Anisotropic chiral two-photon Rabi model with a Stark term and a Kerr term: which of two sectors lies lower

A doublet (σz = ±1, σ₊ = σ₋† = |↑⟩⟨↓|) couples to untruncated oscillators a and b. In units of a's quantum,
H = a†a + b†b + σz + 0.5σz a†a + 0.5a†²a² + 0.4(a²σ₊ + a†²σ₋) + 0.2(b†²σ₊ + b²σ₋).
E₁ is the lowest energy among the states that H connects to |0,0,↑⟩ (no quanta in a, none in b), and E₂ the same for |1,0,↓⟩. Enclose E₂ − E₁.

Bounds are rounded outwards (lower ones down, upper ones up), and pivots are rounded down. Gaps come from the printed numbers.

First sector. b²σ₋ annihilates |0,0,↑⟩, and a†²σ₋ and b†²σ₊ alternately generate |0,0,↑⟩, |2,0,↓⟩, |2,2,↑⟩, |4,2,↓⟩, |4,4,↑⟩, …. In this chain d(n) = ⟨n|H|n⟩ and β(n) = ⟨n−1|H|n⟩², counting sites from 0.
|2j,2j,↑⟩: d(2j) = 2j + 2j + 1 + 0.5(2j) + 0.5(2j)(2j−1) = 2j² + 4j + 1, β(2j) = 0.04(2j)(2j−1).
|2j+2,2j,↓⟩: d(2j+1) = (2j+2) + 2j − 1 − 0.5(2j+2) + 0.5(2j+2)(2j+1) = 2j² + 6j + 1, β(2j+1) = 0.16(2j+2)(2j+1).
Thus d = 1, 1, 7, 9, 17, 21, 31, 37, … and β = 0, 0.32, 0.08, 1.92, 0.48, 4.8, 1.2, 8.96, ….

Second sector. a²σ₊ annihilates |1,0,↓⟩, and b†²σ₊ and a†²σ₋ alternately generate |1,0,↓⟩, |1,2,↑⟩, |3,2,↓⟩, |3,4,↑⟩, |5,4,↓⟩, ….
|2j+1,2j,↓⟩: d(2j) = (2j+1) + 2j − 1 − 0.5(2j+1) + 0.5(2j+1)(2j) = 2j² + 4j − 0.5, β(2j) = 0.16(2j+1)(2j).
|2j+1,2j+2,↑⟩: d(2j+1) = (2j+1) + (2j+2) + 1 + 0.5(2j+1) + 0.5(2j+1)(2j) = 2j² + 6j + 4.5, β(2j+1) = 0.04(2j+2)(2j+1).
Thus d = −0.5, 4.5, 5.5, 12.5, 15.5, 24.5, 29.5, 40.5, … and β = 0, 0.08, 0.96, 0.48, 3.2, 1.2, 6.72, 2.24, ….

In the second sector, ψ = (20, −1) has Σψ² = 401 and Σdψ² = −200 + 4.5 = −195.5, and the links subtract 2(20√0.08) ≥ 11.31, so ⟨H⟩ ≤ (−195.5 − 11.31)/401 ≤ −0.515. For any weight q > 0, a link can lower the energy by at most qψ(n)² + (β/q)ψ(n−1)², by a completed square. So H ≥ diag R, with R(n) = d(n) − q(n) − β(n+1)/q(n+1) and q(0) = 0. In the first sector, q(2j) = 2(2j) and q(2j+1) = 2(2j+2) give
R(2j) = 2j² + 4j + 1 − 2(2j) − 0.08(2j+1) = 2j² − 0.16j + 0.92,
R(2j+1) = 2j² + 6j + 1 − 2(2j+2) − 0.02(2j+1) = 2j² + 1.96j − 3.02.
Beyond site 3, R(n) ≥ R(4) = 8.6 ≥ x = 0.427, so there the pivots of H − x, eliminated inwards by p(n) = d(n) − x − β(n+1)/p(n+1), are at least q(n). From q(4) = 8, rounding down:
p(3): 8.573 − 0.48/8 → 8.513
p(2): 6.573 − 1.92/8.513 → 6.347
p(1): 0.573 − 0.08/6.347 → 0.56
p(0): 0.573 − 0.32/0.56 → 0.001
All are positive, so E₁ ≥ 0.427 > −0.515 ≥ E₂.

Conversely, for E₁, ψ = (20, −20, 1) has Σψ² = 801 and Σdψ² = 400 + 400 + 7 = 807, and the links subtract 2(400√0.32 + 20√0.08) ≥ 463.86, so ⟨H⟩ ≤ (807 − 463.86)/801 ≤ 0.429. For E₂, q(2j) = 1.6(2j+1) and q(2j+1) = 1.6(2j+2) give, for n ≥ 1,
R(2j) = 2j² + 4j − 0.5 − 1.6(2j+1) − 0.025(2j+1) = 2j² + 0.75j − 2.125,
R(2j+1) = 2j² + 6j + 4.5 − 1.6(2j+2) − 0.1(2j+2) = 2j² + 2.6j + 1.1.
Beyond site 3, R(n) ≥ R(4) = 7.375 ≥ x = −0.518, and from q(4) = 8:
p(3): 13.018 − 3.2/8 → 12.618
p(2): 6.018 − 0.48/12.618 → 5.979
p(1): 5.018 − 0.96/5.979 → 4.857
p(0): 0.018 − 0.08/4.857 → 0.001
Hence 0.942 ≤ E₁ − E₂ ≤ 0.429 + 0.518 = 0.947.

With more digits, and the two gaps' sum relative to the splitting of about 0.944:
last site kept | E₁ | E₂ | both gaps/splitting | decided | time
1 | [0.424, 0.435] | [−0.51661, −0.51594] | 0.012 | yes | 7 ms
2 | [0.42796, 0.42820] | [−0.5164782, −0.5164713] | 2.6e-4 | yes | 8 ms
3 | [0.4279767, 0.4279784] | [−0.51647482, −0.51647470] | 1.9e-6 | yes | 7 ms
So −0.9444533 ≤ E₂ − E₁ ≤ −0.9444514 from the last row, against −1.5 without the coupling. The last row's upper states have ⟨a†a⟩ ≈ 1.01, ⟨b†b⟩ ≈ 0.00206 and ⟨σz⟩ ≈ −0.010, against ⟨a†a⟩ ≈ 1.00, ⟨b†b⟩ ≈ 0.00694 and ⟨σz⟩ ≈ −0.993 (uncertified).

With the couplings scaled by λ:
λ | E₂ − E₁
0.25 | [−1.36, −1.35]
0.5 | [−1.22, −1.21]
0.75 | [−1.09, −1.08]
1 | [−0.945, −0.944]
1.25 | [−0.810, −0.809]
1.5 | [−0.676, −0.675]
2 | [−0.416, −0.415]